Cluster expansion of a lattice gas on the triangular bilayer: how to share the energy among clusters

The infinite triangular bilayer consists of the integer points (x, y, z) with z = 0 or 1, with metric R² = x² + xy + y² + z². Each site has an occupation n = 0 or 1, and H = Σ V nᵢnⱼ + Σ W nᵢnⱼnₖ − Σ μ nᵢ, counting each pair once, with couplings labelled by symmetry class. W acts on every image of the equilateral triangle (0,0,0), (1,0,0), (0,1,0) (2 per site).

class | R² | example | pairs per site
1 | 1 | (0,0,0) to (1,0,0), Δz = 0 | 3
1′ | 1 | (0,0,0) to (0,0,1), Δz = ±1 | 1/2

Bound the ground-state energy per site, E₀, for (V₁, V₁′, W, μ) = (4, 4, −1, 4), (8, −1, 1, 13) and (3, 1, 1, 15).

With spatial averages θ = ⟨n⟩, P = ⟨nᵢnⱼ⟩ and T = ⟨nᵢnⱼnₖ⟩, the energy per site is E = 3V₁P₁ + (1/2)V₁′P₁′ + 2WT − μθ. If a cluster's energy ε averages to E over its symmetry images, then E₀ ≥ min ε. Equal shares divide each coefficient by the number of such terms in the cluster. Optimized shares, from a linear program, move weight between terms that are congruent under the lattice's symmetries. Consistent marginals also allow differences of congruent products that are not in H, which average to zero too. Every bound is checked exactly on all states. The clusters need not be nested, and a site's letter also stands for its value.

sites | cluster | terms in θ, P₁, P₁′, T | states up to symmetry
6 | a (0,0,0), b (1,0,0), c (0,1,0), d (0,0,1), e (1,0,1), f (0,1,1) | 6, 6, 3, 2 | 13
8 | a (0,0,0), b (1,0,0), c (0,1,0), d (1,1,0), e (0,0,1), f (1,0,1), g (0,1,1), k (1,1,1) | 8, 10, 4, 4 | 58
10 | a (0,0,0), b (1,0,0), c (2,0,0), d (0,1,0), e (1,1,0), f (0,0,1), g (1,0,1), k (2,0,1), l (0,1,1), m (1,1,1) | 10, 14, 5, 6 | 288
14 | a (1,0,0), b (2,0,0), c (0,1,0), d (1,1,0), e (2,1,0), f (0,2,0), g (1,2,0), k (1,0,1), l (2,0,1), m (0,1,1), o (1,1,1), p (2,1,1), r (0,2,1), s (1,2,1) | 14, 24, 7, 12 | 904

The 6-site cluster can be checked by hand. The table below lists its states up to symmetry, with their sums of the terms in θ, P₁, P₁′, T, and their energies.
For (4, 4, −1, 4), equal shares for (θ, P₁, P₁′, T) are (−2/3, 2, 2/3, −1), which gives ε₁ ≥ −4/3.
For (8, −1, 1, 13), equal shares are (−13/6, 4, −1/6, 1), which gives ε₂ ≥ −9/2.
For (3, 1, 1, 15), equal shares are (−5/2, 3/2, 1/6, 1), which gives ε₃ ≥ −41/6.

abcdef | sums of its terms | 3ε₁ | 6ε₂ | 6ε₃
000000 | 0, 0, 0, 0 | 0 | 0 | 0
000001 | 1, 0, 0, 0 | −2 | −13 | −15
000011 | 2, 1, 0, 0 | 2 | −2 | −21
000111 | 3, 3, 0, 1 | 9 | 39 | −12
001001 | 2, 0, 1, 0 | −2 | −27 | −29
001010 | 2, 0, 0, 0 | −4 | −26 | −30
001011 | 3, 1, 1, 0 | 2 | −16 | −35
001110 | 3, 1, 0, 0 | 0 | −15 | −36
001111 | 4, 3, 1, 1 | 9 | 25 | −26
011011 | 4, 2, 2, 0 | 8 | −6 | −40
011101 | 4, 2, 1, 0 | 6 | −5 | −41
011111 | 5, 4, 2, 1 | 15 | 35 | −31
111111 | 6, 6, 3, 2 | 24 | 75 | −21

For (4, 4, −1, 4), take particles only where x − y − z ≡ 0 mod 3 (6-site cell). Its moments (θ, P₁, P₁′, T) are (1/3, 0, 0, 0), so E₀ ≤ −4/3. The table gives a lowest state of each cluster under equal shares, and its lower bounds. Gaps, in brackets, are relative to the ordering energy (a uniformly random configuration’s energy minus this one’s), 5/4 + 4/3 = 31/12. Consistent marginals gain nothing over optimized shares on these clusters. An entry “same” repeats the bound to its left.

sites | lowest state | equal | optimized
6 | 001010 | −4/3 | same
8 | 00101001 | −3/2 (6.5%) | −4/3
10 | 0011010001 | −8/5 (10%) | −4/3
14 | 01100011000110 | −12/7 (15%) | −4/3

So E₀ = −4/3. On 8 sites equal shares pick 00101001, which, averaged over the cluster's symmetries, gives ⟨b⟩ = 1/4 but ⟨a⟩ = 1/2, although these are congruent.

For (8, −1, 1, 13), take particles only where x − y ≡ 0 mod 3 (6-site cell). Its moments are (1/3, 0, 1/3, 0), so E₀ ≤ −9/2. Gaps, in brackets, are relative to the ordering energy, −3/8 + 9/2 = 33/8. Consistent marginals gain nothing over optimized shares on these clusters.

sites | lowest state | equal | optimized
6 | 001001 | −9/2 | same
8 | 10011001 | −27/4 (55%) | −9/2
10 | 0011000110 | −27/5 (22%) | −9/2
14 | 01100010110001 | −81/14 (31%) | −9/2

So E₀ = −9/2.

For (3, 1, 1, 15), take vacancies only where x − y + z ≡ 0 mod 3 (6-site cell). Its moments are (2/3, 1/3, 1/3, 0), so E₀ ≤ −41/6. Gaps, in brackets, are relative to the ordering energy, −39/8 + 41/6 = 47/24. Consistent marginals gain nothing over optimized shares on these clusters.

sites | lowest state | equal | optimized
6 | 011101 | −41/6 | same
8 | 10111101 | −37/5 (29%) | −41/6
10 | 1011110111 | −271/35 (46%) | −41/6
14 | 11101111110111 | −111/14 (56%) | −41/6

So E₀ = −41/6.

The linear programs for the two largest clusters took 0.1 s on 10 sites and 0.4 s on 14 sites.